Two qubits, and two modes with anisotropic and transverse coupling

With Pauli matrices X, Y, Z and untruncated oscillators a and b, in units of a's quantum,
H = 0.25(Z₁ + Z₂) + a†a + 0.5b†b + [(0.6(X₁ − X₂) + 0.3i(Y₁ − Y₂))a† + h.c.] + 0.4X₁(b + b†).
Bound the ground energy E from below, by sums of squares and by constraints on the ground state's moments.

Bounds are rounded outwards (lower ones down, upper ones up). Gaps and percentages come from the printed numbers, unless stated otherwise.

H is real and commutes with Z₁Z₂(−1)^(a†a + b†b). A Ritz state with up to 16 quanta gives E ≤ −1.92077039, which is S ≈ 1.42 below the uncoupled level at −0.500. Dropping the squares A†A with A = 0.6(X₁ − X₂) + 0.3i(Y₁ − Y₂) + a and 0.5A†A with A = 0.8X₁ + b leaves −1.22 + 0.61(Z₁ + Z₂) + 0.72X₁X₂ + 0.18Y₁Y₂, so E ≥ −2.5542, a gap of 0.45 S.

Any other squares A†A may be dropped too, if what remains acts on the qubits alone. Letting A combine a, a†, b, b† and qubit operators of the same symmetry gives −2.0710, closing 76% of that gap. Further terms in A, the best pair first, with the runners-up in brackets:
Z₁a and Z₁a†: −1.9911, 89% closed (in their place, the pair with Z₂a would reach about −2.0041 and that with Z₁b −2.0225).
X₁X₂b and X₁X₂b†: −1.9726, 92% closed (in their place, the pair with iY₁X₂a would reach about −1.9744 and that with X₁X₂a −1.9793).
Z₂a and Z₂a†: −1.9596, 94% closed (in their place, the pair with Z₁Z₂a would reach about −1.9612 and that with iY₁X₂a −1.9627).
X₁X₂a and X₁X₂a†: −1.9390, 97% closed (in their place, the pair with iX₁Y₂a would reach about −1.9467 and that with iY₁X₂a −1.9495).
iX₁Y₂b and iX₁Y₂b†: −1.9356, 98% closed (in their place, the pair with Z₁Z₂a would reach about −1.9362 and that with Z₂b −1.9363).

Pruned and rounded, such a certificate is H = R + Σ Qᵢⱼvᵢ†vⱼ, with Q positive semidefinite and given by its lower triangle:
v = (X₁, iY₁, iY₂, X₁Z₂, Z₁X₂, a, a†, b, Z₁a, Z₁a†, X₁X₂b),
Q = [0.788; −0.189, 0.185; 0.104, −0.133, 0.27; 0.125, −0.134, 0.234, 0.209; 0.039, −0.234, 0.134, 0.133, 0.471; 0.163, −0.012, −0.165, −0.124, −0.042, 0.228; 0.135, −0.084, 0.135, 0.124, 0.042, −0.042, 0.087; 0.4, 0, 0, 0, 0, 0, 0, 0.499; 0.086, 0.208, −0.09, −0.089, −0.523, 0.064, 0.006, 0, 0.624; −0.142, 0.094, −0.09, −0.089, −0.077, −0.006, −0.064, 0, 0.042, 0.061; 0, 0, 0, 0, 0, 0, 0, 0, 0, 0, 0.001].
Expanding reproduces H's terms with oscillators, for example:
X₁a: 0.163 + 0.135 + 0.208 + 0.094 = 0.6
iY₁a: −0.086 − 0.142 + 0.012 − 0.084 = −0.3
X₂a: −0.523 − 0.077 = −0.6
iY₂a: 0.165 + 0.135 = 0.3
X₁b: 0.4
a†a: 0.228 + 0.087 + 0.624 + 0.061 = 1
b†b: 0.499 + 0.001 = 0.5
X₁Z₂a: −0.124 + 0.124 = 0
iY₁Z₂a: 0.089 − 0.089 = 0
Z₁X₂a: −0.042 + 0.042 = 0
What remains is R = −2.071, so E ≥ −2.071. This short version closes 76% of the first gap.

Allowing every A that is linear in the oscillators is the same as minimizing ⟨H⟩ over moments of degree 2 with all ⟨A†A⟩ ≥ 0, and gives −1.9300. An eigenstate also has ⟨[H, O]⟩ = 0, which that optimum violates. Of the most violated cases, these four gain most, with shares from unrounded bounds:
[H, X₁a] = −0.6 + 0.3Z₁ + 0.6X₁X₂ + 0.3iX₁Y₂ − X₁a + 0.5iY₁a − 0.6(Z₁a² − Z₁a†a) has the mean 0.016. Imposed alone, it closes 1.7% of what is left.
[H, X₂b] = −0.4X₁X₂ − 0.5X₂b + 0.5iY₂b + 0.6(Z₂ab − Z₂a†b) has the mean 0.016. Imposed alone, it closes 1.7% of what is left.
[H, X₁b] = −0.4 − 0.5X₁b + 0.5iY₁b − 0.6(Z₁ab − Z₁a†b) has the mean 0.011. Imposed alone, it closes 1.7% of what is left.
[H, X₂a] = 0.6 − 0.3Z₂ − 0.6X₁X₂ − 0.3iY₁X₂ − X₂a + 0.5iY₂a + 0.6(Z₂a² − Z₂a†a) has the mean −0.011. Imposed alone, it closes under 1% of what is left.
A ground state has ⟨O†[H, O]⟩ ≥ 0 as well, since O cannot lower its energy. The cases that limit the fourth moments are
O = a²: ⟨1.2(X₁a†²a − X₂a†²a) + 0.6i(Y₁a†²a − Y₂a†²a) + 2a†²a²⟩ ≤ 0.
O = ab: ⟨0.4X₁a†b†a + 0.6(X₁a†b†b − X₂a†b†b) + 0.3i(Y₁a†b†b − Y₂a†b†b) + 1.5a†b†ab⟩ ≤ 0.
O = b²: ⟨0.8X₁b†²b + b†²b²⟩ ≤ 0.

In the table O runs over the products whose commutator fits the degree, and ⟨Oᵢ†[H, Oⱼ]⟩ is a positive matrix.
constraints | moments | lower bound | gap/S | time
degree 2: squares | 65 | −1.9300 | 0.0065 | 20 ms
and [H, O] | 65 | −1.9253 | 0.0032 | 30 ms
and O†[H, O] | 65 | −1.9252 | 0.0031 | 30 ms
degree 4: squares alone | 291 | −1.9300 | 0.0065 | 0.3 s
and O†[H, O] for O = a², ab, b² | 291 | −1.9254 | 0.0033 | 0.2 s
and [H, O] | 291 | −1.92139 | 4.4e-4 | 0.4 s
and O†[H, O] | 291 | −1.92077106 | 4.7e-7 | 0.9 s
Squares of degree 4 alone gain nothing, as their quartic terms cannot cancel. The solver's residuals are bounded with the ground state's ‖aᵏψ‖ ≤ 1.8ᵏ and ‖bᵏψ‖ ≤ 0.8ᵏ, which follow from taking those powers for O. Maximizing ⟨H⟩ under the last row's constraints gives E ≤ −1.9166 with no trial state.

With ⟨H⟩ held below the Ritz bound, the sixth row encloses these moments of the equal mixture of ground states:
moment | first row's optimum (uncertified) | proved
⟨Z₁⟩ | −0.231 | [−0.235, −0.226]
⟨Z₂⟩ | −0.319 | [−0.319, −0.312]
⟨X₁a⟩ | −1.050 | [−1.05, −1.03]
⟨iY₁a⟩ | 0.143 | [0.133, 0.141]
⟨X₂a⟩ | 1.030 | [1.01, 1.03]
⟨iY₂a⟩ | −0.186 | [−0.185, −0.179]
⟨X₁b⟩ | −0.693 | [−0.68, −0.66]
⟨a²⟩ | 1.149 | [1.13, 1.15]
⟨a†a⟩ | 1.197 | [1.16, 1.19]